NeHe¹⁰⁺ at a bond length of 0.12: a two-sided bound from Temple's inequality, with a James–Coolidge function

Electrons 1 and 2 move around two fixed nuclei on the z axis: A, of charge 10, at z = −0.06, and B, of charge 2, at z = 0.06. Electron 1's distances from them are a₁ and b₁, electron 2's are a₂ and b₂, u is the distance between the electrons, and ∇ acts on the coordinates of both. E is the ground-state energy. In atomic units, without the constant Coulomb energy between A and B,
  H = −∇²/2 + V, with V = −10/a₁ − 10/a₂ − 2/b₁ − 2/b₂ + 1/u.
The task is to bound E from both sides, without a basis set. Proved bounds are rounded outwards at each step, starting from unrounded values, and the window comes from the printed bounds.

Use the prolate spheroidal coordinates λ₁ = (a₁ + b₁)/0.12 and μ₁ = (a₁ − b₁)/0.12, let p₁ = λ₁² − μ₁², and likewise for electron 2, so that V = 1/u − 200λ₁/p₁ − 200λ₂/p₂ + 400μ₁/(3p₁) + 400μ₂/(3p₂). The ground state is unique and positive, so it is a function of λ₁, μ₁, λ₂, μ₂ and u that is symmetric in 1 and 2. With Δ = ∇²,
  |∇λ₁|² = 2500(λ₁² − 1)/(9p₁), |∇μ₁|² = 2500(1 − μ₁²)/(9p₁), |∇u|² = 2, Δλ₁ = 5000λ₁/(9p₁), Δμ₁ = −5000μ₁/(9p₁), Δu = 4/u,
  ∇λ₁·∇u = (λ₁(p₁ − λ₂² − μ₂² + 2500u²/9) + 2λ₂μ₁μ₂)/(2up₁),
  ∇μ₁·∇u = −(μ₁(−p₁ − λ₂² − μ₂² + 2500u²/9) + 2λ₁λ₂μ₂)/(2up₁),
and likewise with 1 and 2 exchanged. The other products of gradients are 0.

Let E₁ be the next level among states of this form. On these states (H − E)(H − E₁) ≥ 0, as no level lies between. For a trial state with mean ⟨H⟩ < E₁ and variance σ² = ⟨H²⟩ − ⟨H⟩², that gives
  ⟨H⟩ − σ²/(E₁ − ⟨H⟩) ≤ E ≤ ⟨H⟩ (Temple's inequality).
E₁ may be replaced by a proved lower bound that is still above ⟨H⟩, but not by a variational estimate, which is too high. So first bound E₁ from below.

Leaving out the repulsion can only lower each level, and leaves sums of two orbital energies. The two orbitals have opposite angular momenta about the axis, and a larger angular momentum costs more. The lowest such state of this form is 1σ², and every other is at least as high as 1σ2σ or 1π².

To bound the orbital energies from below, let T = (k² − ∇²)/2 for one electron, and let −U be its attraction to the nuclei. By the Birman–Schwinger principle, it has as many levels below −k²/2 as kT⁻¹U has eigenvalues above k. For one nucleus of charge Z, that operator's eigenvalues are Z/n, and its eigenfunctions are the Sturmians of shell n, which are hydrogen-like orbitals that all have the exponent k. Keep the shells n ≤ N on each nucleus, and raise its other eigenvalues to Z/(N + 1). The result is the constant 12/(N + 1) plus an operator of finite rank, whose eigenvalues come from the Sturmians' overlaps, such as (1 + kR) exp(−kR) for two 1s Sturmians a distance R apart. Solving for k, separately for each parity in x and y, gives these lower bounds:
  orbital | N = 1 | N = 2 | N = 3
  1σ | −65.21 | −64.42 | −64.19
  2σ | −19.72 | −18.75 | −18.67
  1π | −18.01 | −17.75 | −17.72
Those for N = 3 were verified in interval arithmetic. They give −82.86 for 1σ2σ and −35.44 for 1π², which proves E₁ ≥ −82.86.

Now take ψ = P exp(−S), with P a polynomial and S = α(λ₁ + λ₂) + β(μ₁ + μ₂). Then
  Hψ = (WP + ∇S·∇P − ΔP/2) exp(−S), with W = V + ΔS/2 − |∇S|²/2.
If every term of P has a factor 1 + u/2 or u², the pole 1/u cancels. The variance is the mean square of Hψ/ψ − ⟨H⟩, the deviation of the local energy. The tables of regions show where that is large, but do not steer the search. Each round screens the unused terms in a fixed list of 46, with rough integrals and exponents. It shortlists the three that look best and, at random, up to three that look poorer, optimizes these more accurately, and keeps whichever gives the least σ². From round 4 on, it also keeps the runner-up, not counting near-ties, if that cuts σ² by a further 12% or so. For each state that is kept, P is optimized again after S is rounded. These rounds are only computed, and the last state is then treated rigorously.

Start with S = 0.66(λ₁ + λ₂) + 0.52(μ₁ + μ₂) and P = 1 + u/2.
Then ⟨H⟩ ≈ −121.37 and σ² ≈ 35. Temple's correction is about 35/39 ≈ 0.90.

Round 1. Of five regions, which may overlap, these have the largest shares of the variance:
  region | probability | share of σ² | mean deviation there
  an electron within 0.05 of a nucleus | 20% | 69% | −2
  μ₁μ₂ > 0.4 | 17% | 21% | −3
  μ₁μ₂ < −0.4 | 8% | 24% | −4
With the parameters that minimize σ² for each shortlisted term:
  term | its coefficient | ⟨H⟩ | σ²
  (1 + u/2)(λ₁μ₂ + λ₂μ₁) | no gain (meaning under about 1%)
  u²(λ₁μ₁μ₂ + λ₂μ₁μ₂) | −0.024 | −121.37 | 34.0
  (1 + u/2)(μ₁² + μ₂²) | 0.033 | −121.42 | 7.24
  (1 + u/2)(λ₁μ₁² + λ₂μ₂²) | 0.023 | −121.39 | 13.9
  (1 + u/2)(λ₁μ₂² + λ₂μ₁²) | 0.0087 | −121.42 | 14.0
Keep (1 + u/2)(μ₁² + μ₂²). Rounded, S = 0.657(λ₁ + λ₂) + 0.49(μ₁ + μ₂) and P = (1 + u/2)(1 + 0.03(μ₁² + μ₂²)).
Then ⟨H⟩ ≈ −121.42 and σ² ≈ 7.5. Temple's correction is about 7.5/39 ≈ 0.19.

Round 2. Of five regions, which may overlap, these have the largest shares of the variance:
  region | probability | share of σ² | mean deviation there
  u < 0.1 | 12% | 27% | −2.9
  an electron within 0.05 of a nucleus | 20% | 31% | −0.7
  μ₁μ₂ > 0.4 | 17% | 25% | −1.9
With the parameters that minimize σ² for each shortlisted term:
  term | its coefficient | ⟨H⟩ | σ²
  u²(λ₁²μ₁ + λ₂²μ₂) | 0.0062 | −121.42 | 6.91
  u³ | −0.90 | −121.44 | 4.89
  (1 + u/2)(λ₁μ₂² + λ₂μ₁²) | no gain
  u² | −0.64 | −121.45 | 2.29
  u²(λ₁ + λ₂) | −0.056 | −121.44 | 4.64
Keep u². Rounded, S = 0.65(λ₁ + λ₂) + 0.49(μ₁ + μ₂) and P = (1 + u/2)(1 + 0.034(μ₁² + μ₂²)) − 0.6u².
Then ⟨H⟩ ≈ −121.45 and σ² ≈ 2.3. Temple's correction is about 2.3/39 ≈ 0.059.

Round 3. Of five regions, which may overlap, these have the largest shares of the variance:
  region | probability | share of σ² | mean deviation there
  u < 0.1 | 12% | 26% | −1.2
  an electron within 0.05 of a nucleus | 20% | 48% | −0.6
  μ₁μ₂ > 0.4 | 18% | 21% | −0.1
With the parameters that minimize σ² for each shortlisted term:
  term | its coefficient | ⟨H⟩ | σ²
  u²(μ₁² + μ₂²) | no gain
  (1 + u/2)(λ₁³ + λ₂³) | 0.000061 | −121.45 | 2.24
  u³ | 0.74 | −121.45 | 1.82
  u²(μ₁³ + μ₂³) | 0.059 | −121.45 | 1.96
  (1 + u/2)(μ₁³ + μ₂³) | 0.0051 | −121.45 | 1.59
  u²(μ₁²μ₂ + μ₁μ₂²) | no gain
Keep (1 + u/2)(μ₁³ + μ₂³). Rounded, S = 0.651(λ₁ + λ₂) + 0.495(μ₁ + μ₂) and P = (1 + u/2)(1 + 0.036(μ₁² + μ₂²) + 0.005(μ₁³ + μ₂³)) − 0.6u².
Then ⟨H⟩ ≈ −121.45 and σ² ≈ 1.6. Temple's correction is about 1.6/39 ≈ 0.041.

Round 4. Of five regions, which may overlap, these have the largest shares of the variance:
  region | probability | share of σ² | mean deviation there
  u < 0.1 | 13% | 30% | −0.9
  an electron within 0.05 of a nucleus | 20% | 38% | −0.1
  μ₁μ₂ > 0.4 | 18% | 29% | 0.2
With the parameters that minimize σ² for each shortlisted term:
  term | its coefficient | ⟨H⟩ | σ²
  u³(λ₁ + λ₂) | 0.037 | −121.45 | 1.33
  u⁴ | 0.68 | −121.45 | 1.30
  u³(λ₁μ₂ + λ₂μ₁) | no gain
  u³ | 0.72 | −121.45 | 1.16
  u²(μ₁³ + μ₂³) | 0.018 | −121.45 | 1.57
Keep u³. Rounded, S = 0.65(λ₁ + λ₂) + 0.494(μ₁ + μ₂) and P = (1 + u/2)(1 + 0.037(μ₁² + μ₂²) + 0.005(μ₁³ + μ₂³)) − 0.9u² + 0.7u³.
Then ⟨H⟩ ≈ −121.45 and σ² ≈ 1.2. Temple's correction is about 1.2/39 ≈ 0.031.

Round 5. Of five regions, which may overlap, these have the largest shares of the variance:
  region | probability | share of σ² | mean deviation there
  u < 0.1 | 13% | 24% | −0.2
  an electron within 0.05 of a nucleus | 20% | 42% | −0.1
  μ₁μ₂ > 0.4 | 18% | 30% | 0.4
With the parameters that minimize σ² for each shortlisted term:
  term | its coefficient | ⟨H⟩ | σ²
  u²(λ₁λ₂μ₁ + λ₁λ₂μ₂) | no gain
  (1 + u/2)(λ₁²λ₂ + λ₁λ₂²) | −0.00010 | −121.452 | 1.01
  u²(λ₁μ₁μ₂ + λ₂μ₁μ₂) | no gain
  (1 + u/2)(λ₁²μ₁ + λ₂²μ₂) | 0.00068 | −121.452 | 1.05
  (1 + u/2)(λ₁μ₁ + λ₂μ₂) | 0.0038 | −121.453 | 0.984
  μ₁μ₂(1 + u/2) | no gain
The table's best two together give σ² ≈ 0.838.
Keep (1 + u/2)(λ₁μ₁ + λ₂μ₂) and (1 + u/2)(λ₁²λ₂ + λ₁λ₂²). Rounded, S = 0.647(λ₁ + λ₂) + 0.496(μ₁ + μ₂) and P = (1 + u/2)(1 + 0.037(μ₁² + μ₂²) + 0.005(μ₁³ + μ₂³) + 0.003(λ₁μ₁ + λ₂μ₂) − 0.0001(λ₁²λ₂ + λ₁λ₂²)) − u² + 0.9u³.
Then ⟨H⟩ ≈ −121.454 and σ² ≈ 0.85. Temple's correction is about 0.85/39 ≈ 0.022.

Round 6. With the parameters that minimize σ² for each shortlisted term:
  term | its coefficient | ⟨H⟩ | σ²
  u³(μ₁² + μ₂²) | −0.077 | −121.454 | 0.782
  (1 + u/2)(λ₁³ + λ₂³) | 0.000029 | −121.454 | 0.826
  u²(μ₁² + μ₂²) | −0.038 | −121.454 | 0.765
  (1 + u/2)(μ₁ + μ₂) | 0.019 | −121.454 | 0.825
One more, within 2% of the best, is left out of the table.
Keep u²(μ₁² + μ₂²). Rounded, S = 0.647(λ₁ + λ₂) + 0.496(μ₁ + μ₂) and P = (1 + u/2)(1 + 0.038(μ₁² + μ₂²) + 0.005(μ₁³ + μ₂³) + 0.0034(λ₁μ₁ + λ₂μ₂) − 0.0001(λ₁²λ₂ + λ₁λ₂²)) − u² + 0.9u³ − 0.037u²(μ₁² + μ₂²).
Then ⟨H⟩ ≈ −121.454 and σ² ≈ 0.79. Temple's correction is about 0.79/39 ≈ 0.020.

Round 7. Of five regions, which may overlap, these have the largest shares of the variance:
  region | probability | share of σ² | mean deviation there
  u < 0.1 | 13% | 27% | within ±0.05
  an electron within 0.05 of a nucleus | 20% | 46% | within ±0.05
  μ₁μ₂ > 0.4 | 18% | 33% | 0.3
With the parameters that minimize σ² for each shortlisted term:
  term | its coefficient | ⟨H⟩ | σ²
  (1 + u/2)(λ₁λ₂μ₁ + λ₁λ₂μ₂) | −0.00068 | −121.454 | 0.691
  (1 + u/2)(λ₁μ₁² + λ₂μ₂²) | no gain
  u²(λ₁λ₂μ₁ + λ₁λ₂μ₂) | −0.0036 | −121.454 | 0.708
  u²(λ₁² + λ₂²) | no gain
  μ₁μ₂u² | −0.024 | −121.454 | 0.756
One more, within 2% of the best, is left out of the table.
Keep (1 + u/2)(λ₁λ₂μ₁ + λ₁λ₂μ₂). Rounded, S = 0.647(λ₁ + λ₂) + 0.496(μ₁ + μ₂) and P = (1 + u/2)(1 + 0.038(μ₁² + μ₂²) + 0.0055(μ₁³ + μ₂³) + 0.005(λ₁μ₁ + λ₂μ₂) − 0.00015(λ₁²λ₂ + λ₁λ₂²) − 0.0007(λ₁λ₂μ₁ + λ₁λ₂μ₂)) − u² + 0.95u³ − 0.04u²(μ₁² + μ₂²).
Then ⟨H⟩ ≈ −121.454 and σ² ≈ 0.72. Temple's correction is about 0.72/39 ≈ 0.018.

Round 8. With the parameters that minimize σ² for each shortlisted term:
  term | its coefficient | ⟨H⟩ | σ²
  λ₁λ₂u² | 0.0061 | −121.454 | 0.645
  u²(λ₁ + λ₂) | 0.040 | −121.454 | 0.623
  u³(μ₁³ + μ₂³) | no gain
  u²(μ₁²μ₂ + μ₁μ₂²) | no gain
  u⁴ | −0.83 | −121.454 | 0.642
Keep u²(λ₁ + λ₂). Rounded, S = 0.646(λ₁ + λ₂) + 0.496(μ₁ + μ₂) and P = (1 + u/2)(1 + 0.039(μ₁² + μ₂²) + 0.006(μ₁³ + μ₂³) + 0.006(λ₁μ₁ + λ₂μ₂) − 0.00023(λ₁²λ₂ + λ₁λ₂²) − 0.0007(λ₁λ₂μ₁ + λ₁λ₂μ₂)) − 1.06u² + 0.5u³ − 0.04u²(μ₁² + μ₂²) + 0.04u²(λ₁ + λ₂).
Then ⟨H⟩ ≈ −121.454 and σ² ≈ 0.64. Temple's correction is about 0.64/39 ≈ 0.016.

Round 9. Of five regions, which may overlap, these have the largest shares of the variance:
  region | probability | share of σ² | mean deviation there
  u < 0.1 | 13% | 30% | −0.3
  an electron within 0.05 of a nucleus | 20% | 49% | within ±0.05
  μ₁μ₂ > 0.4 | 18% | 34% | 0.1
With the parameters that minimize σ² for each shortlisted term:
  term | its coefficient | ⟨H⟩ | σ²
  u²(λ₁² + λ₂²) | −0.0034 | −121.454 | 0.587
  u³(λ₁ + λ₂) | −0.051 | −121.454 | 0.578
  u⁴(μ₁ + μ₂) | no gain
  u⁴ | −0.96 | −121.455 | 0.559
  λ₁λ₂(1 + u/2) | no gain
  u³(μ₁² + μ₂²) | no gain
Keep u⁴. Rounded, S = 0.646(λ₁ + λ₂) + 0.496(μ₁ + μ₂) and P = (1 + u/2)(1 + 0.039(μ₁² + μ₂²) + 0.006(μ₁³ + μ₂³) + 0.006(λ₁μ₁ + λ₂μ₂) − 0.00024(λ₁²λ₂ + λ₁λ₂²) − 0.0007(λ₁λ₂μ₁ + λ₁λ₂μ₂)) − 1.23u² + 1.3u³ − 0.04u²(μ₁² + μ₂²) + 0.045u²(λ₁ + λ₂) − u⁴.
Then ⟨H⟩ ≈ −121.454 and σ² ≈ 0.58. Temple's correction is about 0.58/39 ≈ 0.015.

Round 10. With the parameters that minimize σ² for each shortlisted term:
  term | its coefficient | ⟨H⟩ | σ²
  u³(μ₁²μ₂ + μ₁μ₂²) | no gain
  u⁴(μ₁ + μ₂) | no gain
  u³(μ₁² + μ₂²) | no gain
  λ₁λ₂u² | 0.0088 | −121.454 | 0.519
  μ₁μ₂u² | −0.049 | −121.455 | 0.531
One more, within 2% of the best, is left out of the table.
Keep λ₁λ₂u². Rounded, S = 0.645(λ₁ + λ₂) + 0.496(μ₁ + μ₂) and P = (1 + u/2)(1 + 0.039(μ₁² + μ₂²) + 0.006(μ₁³ + μ₂³) + 0.006(λ₁μ₁ + λ₂μ₂) − 0.0003(λ₁²λ₂ + λ₁λ₂²) − 0.0008(λ₁λ₂μ₁ + λ₁λ₂μ₂)) − 1.2u² + 1.7u³ − 0.04u²(μ₁² + μ₂²) + 0.016u²(λ₁ + λ₂) − 1.4u⁴ + 0.0086λ₁λ₂u².
Then ⟨H⟩ ≈ −121.454 and σ² ≈ 0.54. Temple's correction is about 0.54/39 ≈ 0.014.

Round 11. Of five regions, which may overlap, these have the largest shares of the variance:
  region | probability | share of σ² | mean deviation there
  u < 0.1 | 13% | 28% | −0.1
  an electron within 0.05 of a nucleus | 20% | 49% | −0.1
  μ₁μ₂ > 0.4 | 18% | 34% | 0.1
With the parameters that minimize σ² for each shortlisted term:
  term | its coefficient | ⟨H⟩ | σ²
  μ₁μ₂(1 + u/2) | −0.0025 | −121.455 | 0.490
  u²(λ₁μ₁² + λ₂μ₂²) | no gain
Two more, within 2% of the best, are left out of the table.
Keep μ₁μ₂(1 + u/2). Rounded, S = 0.645(λ₁ + λ₂) + 0.497(μ₁ + μ₂) and P = (1 + u/2)(1 + 0.039(μ₁² + μ₂²) + 0.006(μ₁³ + μ₂³) + 0.006(λ₁μ₁ + λ₂μ₂) − 0.0003(λ₁²λ₂ + λ₁λ₂²) − 0.0007(λ₁λ₂μ₁ + λ₁λ₂μ₂) − 0.0025μ₁μ₂) − 1.26u² + 1.7u³ − 0.04u²(μ₁² + μ₂²) + 0.02u²(λ₁ + λ₂) − 1.4u⁴ + 0.008λ₁λ₂u².
Then ⟨H⟩ ≈ −121.454 and σ² ≈ 0.51. Temple's correction is about 0.51/39 ≈ 0.013.
One more round still finds a gain, but only 11 rounds were planned, so stop here.

For the last state kept, Neumann's expansion of 1/u reduces the integrals to one dimension, where they were enclosed in interval arithmetic. One term of (Hψ)² has a factor 1/u², which that expansion can't treat. It is the square of a vector's component along the line between the electrons, and where they are close it was bounded by the whole vector's square, which adds a little to the variance. The result is ⟨H⟩ ≈ −121.45424 and σ² ≤ 0.512. Temple's correction is at most 0.512/38.5 ≤ 0.0133, which proves −121.4676 ≤ E ≤ −121.4542, a window of 0.013.